Effective mass along ∇x from the ground state's density, in a simple cubic lattice with space group Pn3̄m

In the infinite continuum, H = −∇² + (∇²√ρ)/√ρ has ground state √ρ, where

ρ = 1 − 0.6 C₁ + 0.15 C₂
C₁ = cos x cos y cos z
C₂ = cos 2x sin y sin z + cyclic

For small k along ∇x the lowest band is φ|k|². Bound φ = m/m*, which is also a mean-field condensate's superfluid fraction at this density. “+ cyclic” adds the two images, under x → y → z → x, of all the terms before it in its sum.

Bounds are rounded outwards (lower ones down, upper ones up). Percentages come from the printed numbers.

For periodic u, the state √ρ exp(iκ(x + u)) has energy κ²J, where J = ⟨ρ|∇(x + u)|²⟩ is a mean over the cell. The best u is exact to order κ², so φ = min J. Subdividing the cell proves 0.39 ≤ ρ ≤ 1.61, so φ ≥ 0.39. By Cauchy–Schwarz, any conserved current also gives a lower bound. A uniform one gives φ ≥ 1/⟨1/ρ⟩ ≥ 0.93, and straight streamlines (Leggett) the mean of each line's harmonic mean, φ ≥ 0.94. At fixed x, ρ averages to 1, so no u(x) improves on φ ≤ 1.

Any u has a residual r = ∇·ρ∇(x + u), and correcting it would lower J by exactly ⟨r (−∇·ρ∇)⁻¹ r⟩. Replacing ρ there by its extremes puts the minimum between J − R/0.39 and J − R/1.61, where R = ⟨r (−∇²)⁻¹ r⟩. These 26 waves are needed, with −∇²f = tf:

wave | t | mean square
f₁ = sin x cos y cos z | 3 | 1/8
f₂ = sin 2x sin y sin z | 6 | 1/8
f₃ = cos x cos 2y sin z + cos x sin y cos 2z | 6 | 1/4
f₄ = cos x sin y + cos x sin z | 2 | 1/2
f₅ = sin 2x | 4 | 1/2
f₆ = sin 2y cos z + cos y sin 2z | 5 | 1/2
f₇ = sin 2x cos 2y + sin 2x cos 2z | 8 | 1/2
f₈ = cos 2x sin 2y cos z + cos 2x cos y sin 2z | 9 | 1/4
f₉ = sin x sin 2y sin 2z | 9 | 1/8
f₁₀ = cos 3x sin y + cos 3x sin z | 10 | 1/2
f₁₁ = cos x sin 3y + cos x sin 3z | 10 | 1/2
f₁₂ = sin 2x cos 2y cos 2z | 12 | 1/8
f₁₃ = cos 3y sin 2z + sin 2y cos 3z | 13 | 1/2
f₁₄ = cos 3x cos 2y sin z + cos 3x sin y cos 2z | 14 | 1/4
f₁₅ = sin 2x sin 3y sin z + sin 2x sin y sin 3z | 14 | 1/4
f₁₆ = cos x sin 3y cos 2z + cos x cos 2y sin 3z | 14 | 1/4
f₁₇ = sin 4x | 16 | 1/2
f₁₈ = sin 3x sin 2y sin 2z | 17 | 1/8
f₁₉ = cos 2x cos 3y sin 2z + cos 2x sin 2y cos 3z | 17 | 1/4
f₂₀ = cos 3x sin 3y + cos 3x sin 3z | 18 | 1/2
f₂₁ = sin 4x cos 2y + sin 4x cos 2z | 20 | 1/2
f₂₂ = sin 2x cos 4y + sin 2x cos 4z | 20 | 1/2
f₂₃ = cos 3x sin 3y cos 2z + cos 3x cos 2y sin 3z | 22 | 1/4
f₂₄ = sin 2x sin 3y sin 3z | 22 | 1/8
f₂₅ = sin 4x cos 2y cos 2z | 24 | 1/8
f₂₆ = sin 2x cos 4y cos 2z + sin 2x cos 2y cos 4z | 24 | 1/4

∇x·∇C₁ = −f₁ and ∇x·∇C₂ = −2 f₂ + f₃. So u = 0 has r = 0.6 f₁ − 0.3 f₂ + 0.15 f₃ and R = 0.6²×(1/8)/3 + 0.3²×(1/8)/6 + 0.15²×(1/4)/6 ≈ 0.01781, giving 0.954 ≤ φ ≤ 0.989. Next vary u in f₁, f₂ and f₃.

−∇·(C₁∇f₁) = (1/4) f₅ + (1/2) f₇ + (3/4) f₁₂
−∇·(C₂∇f₁) = (1/8) f₆ − (3/8) f₈ − (3/8) f₉ + (5/8) f₁₃ + (7/8) f₁₈ − (7/8) f₁₉
−∇·(C₁∇f₂) = (3/4) f₉ + (5/4) f₁₈
−∇·(C₂∇f₂) = (3/8) f₃ − (1/8) f₄ + (5/8) f₁₀ + (5/8) f₁₁ − (7/8) f₁₄ − (7/8) f₁₆ + f₁₇ − (9/8) f₂₀ − (5/4) f₂₁ + (11/8) f₂₃ + (3/2) f₂₅
−∇·(C₁∇f₃) = (1/2) f₆ + (3/4) f₈ + f₁₃ + (5/4) f₁₉
−∇·(C₂∇f₃) = (3/4) f₂ + (3/8) f₃ − (1/8) f₄ + (1/2) f₅ − (1/2) f₇ − (5/8) f₁₀ + (5/8) f₁₁ + (7/8) f₁₄ − (7/4) f₁₅ − (7/8) f₁₆ + (9/8) f₂₀ + (5/4) f₂₂ − (11/8) f₂₃ + (11/4) f₂₄ − (3/2) f₂₆

With coefficients c₁, c₂ and c₃, J = 1 − 0.15 c₁ + 0.075 c₂ − 0.075 c₃ + 0.375 c₁² + 0.75 c₂² + 0.028125 c₂c₃ + 1.5140625 c₃². Near its minimum, u = 0.2 f₁ − 0.05 f₂ + 0.03 f₃ has J ≈ 0.98220 and
r = −0.003375 f₂ − 0.028875 f₃ − 0.000375 f₄ + 0.02775 f₅ + 0.00525 f₆ + 0.06225 f₇ + 0.02475 f₈ − 0.01125 f₉ + 0.0075 f₁₀ + 0.001875 f₁₁ + 0.09 f₁₂ − 0.00075 f₁₃ − 0.0105 f₁₄ + 0.007875 f₁₅ − 0.002625 f₁₆ + 0.0075 f₁₇ − 0.06375 f₁₈ + 0.04875 f₁₉ − 0.0135 f₂₀ − 0.009375 f₂₁ − 0.005625 f₂₂ + 0.0165 f₂₃ − 0.012375 f₂₄ + 0.01125 f₂₅ + 0.00675 f₂₆.
Then R ≈ 0.000565 (its largest parts being 43% from f₇, 17% from f₅ and 15% from f₁₂), so 0.9807 ≤ φ ≤ 0.9819. The best u has the symmetry of ∇x·∇ρ, and all such waves up to a cutoff give:

symmetrized waves in u | J ≤ | φ ≥ | φ ≤ | width/(1 − φ) | time
6 with t ≤ 6 | 0.98206 | 0.98096 | 0.98180 | 4.6% | 1 ms
14 with t ≤ 12 | 0.98169 | 0.98145 | 0.98163 | 0.98% | 0.9 ms
32 with t ≤ 21 | 0.981604 | 0.981560 | 0.981594 | 0.18% | 1 ms
73 with t ≤ 38 | 0.9815855 | 0.9815835 | 0.9815850 | 0.0081% | 2 ms
161 with t ≤ 67 | 0.98158457 | 0.98158453 | 0.98158456 | 0.00016% | 12 ms

So 1.01876093 ≤ m*/m ≤ 1.01876097. Second order in ρ − 1 gives 1 − 0.01781, which is provably too high, by about 3.3% of 1 − φ.

Changing the modulation gives:

ρ | second order | certified φ
1 − 0.3 C₁ + 0.075 C₂ | 0.9955 | [0.9955, 0.9956]
1 + 0.15 C₂ | 0.9972 | [0.9971, 0.9972]
1 − 0.6 C₁ | 0.9850 | [0.9845, 0.9846]